Quantum bond vibrations in an acyclic C₁₃H₁₅ skeleton

In a Su–Schrieffer–Heeger model without Coulomb terms, 13 π electrons in all, each of spin ½, move on 13 carbon atoms, bonded along 1–2–3–4–5–6–7–8–9, 3–13, 5–11–12, 6–10. The one-electron matrix h has −t on each of the 12 bonds, and each t is the coordinate of its own untruncated oscillator, with the potential (t − 1)²/κ and the quantum ω. In units of an unstrained bond's hopping, κ = 0.8 and ω = 0.05. Enclose the ground energy E, counted from the free oscillators' zero-point energy.

Bounds are rounded outwards (lower ones down, upper ones up), and both terms of a bond's energy are rounded so as to lower it. The tables' gaps come from the printed numbers.

At t = 1, det(x + h) = x(x − 1)(x + 1)(x¹⁰ − 11x⁸ + 41x⁶ − 60x⁴ + 29x² − 3). The occupied Hückel levels are −2.200, −1.809, −1.452, −1.000, −0.800, −0.375, 0, the last singly, which before rounding give −15.271. A Lewis structure that doubles 1–2, 3–13, 4–5, 6–10, 8–9, 11–12, at t = 1.8, gives E ≤ −6·2.8 = −16.8.

At any geometry the electrons' energy is at least −tr|X|, with X = h − μ, and tr|X| ≤ tr(A + XA⁻¹X)/2 for every matrix A > 0. That is quadratic in the t's, so H lies above a set of softened harmonic oscillators. For μ = 0 and a diagonal A, each atom adds −A/2. A bond gains −ct², with c the mean of 1/A on its two atoms, and its ground energy is −c/(1 − κc) + (ω/2)(√(1 − κc) − 1).
A = 2.2, as in McClelland's bound, gives E ≥ −13·1.1 − 12(0.7143 + 0.0051) = −22.9328. Better, take A = 1.7 on the five atoms with one bond, 2.2 on the five atoms with two bonds and 2.6 on the three atoms with three bonds:
three bonds of type 1–2: c = 195/374, 1 − κc = 109/187, energy −0.8945 − 0.006
two bonds of type 1–3: c = 215/442, 1 − κc = 135/221, energy −0.7963 − 0.0055
one bond of type 2–2: c = 5/11, 1 − κc = 7/11, energy −0.7143 − 0.0051
five bonds of type 2–3: c = 60/143, 1 − κc = 95/143, energy −0.6316 − 0.0047
one bond of type 3–3: c = 5/13, 1 − κc = 9/13, energy −0.5556 − 0.0042
So E ≥ −(5·1.7 + 5·2.2 + 3·2.6)/2 − 3·0.9005 − 2·0.8018 − 1·0.7194 − 5·0.6363 − 1·0.5598 = −22.4158.

From above, relaxing the bonds to t = 1 + κp, with p the bond order, moves the levels to −3.16, −2.66, −2.25, −1.67, −1.44, −0.80, 0, at an elastic cost of 4.400. From the unrounded levels, that determinant gives E ≤ −19.581, and mixing in states with one phonon and one electron–hole pair gives E ≤ −19.601 (30 ms). The tables give upper minus lower bound relative to the upper bound's gain over Hückel, here 4.330. The choice A = |X|, with μ at the Fermi level, makes the inequality exact at one geometry, but here μ lies on the half-filled level, so |X| is singular. The first two rows are worked above, and the last bound is a separate certificate with a full matrix A.
A | E ≥ | gap
a number | −22.9328 | 77%
by number of bonds | −22.4158 | 65%
optimized (0.2 s) | −19.892 | 6.7%

The optimized A leaves frequencies of 0.06, 0.21, 0.56, 0.62, 0.66, 0.69, 0.71, 0.76, 0.79, 0.80, 0.82, 0.83 times ω. Against the determinant it loses 0.311, 64% of that in the potential's minimum and 36% in zero-point energy, while the phonon admixture gains 0.020. Uncertified:
bonds | relaxed t | mean t in the lower bound
1–2 | 1.76 | 1.75
2–3 | 1.26 | 1.26
3–4 | 1.30 | 1.30
3–13 | 1.70 | 1.69
4–5 | 1.66 | 1.65
5–6 | 1.25 | 1.26
5–11 | 1.28 | 1.28
6–7 | 1.42 | 1.40
6–10 | 1.62 | 1.62
7–8 | 1.45 | 1.44
8–9 | 1.65 | 1.64
11–12 | 1.75 | 1.74

one change | range of relaxed t | E ≥, optimized A | E ≤ | gap
ω = 0.03 | as above | −19.847 | −19.593 | 5.9%
ω = 0.3 | as above | −20.412 | −19.687 | 16%
ω = 0.5 | as above | −20.787 | −19.745 | 23%
ω = 1 | as above | −21.643 | −19.862 | 39%
κ = 0.1 | 1.04 to 1.09 | −15.860 | −15.802 | 11%
κ = 0.2 | 1.07 to 1.18 | −16.429 | −16.337 | 8.6%
κ = 0.3 | 1.11 to 1.28 | −16.999 | −16.874 | 7.8%
κ = 1.2 | 1.34 to 2.15 | −22.263 | −21.824 | 6.7%
κ = 1.5 | 1.40 to 2.44 | −24.069 | −23.511 | 6.8%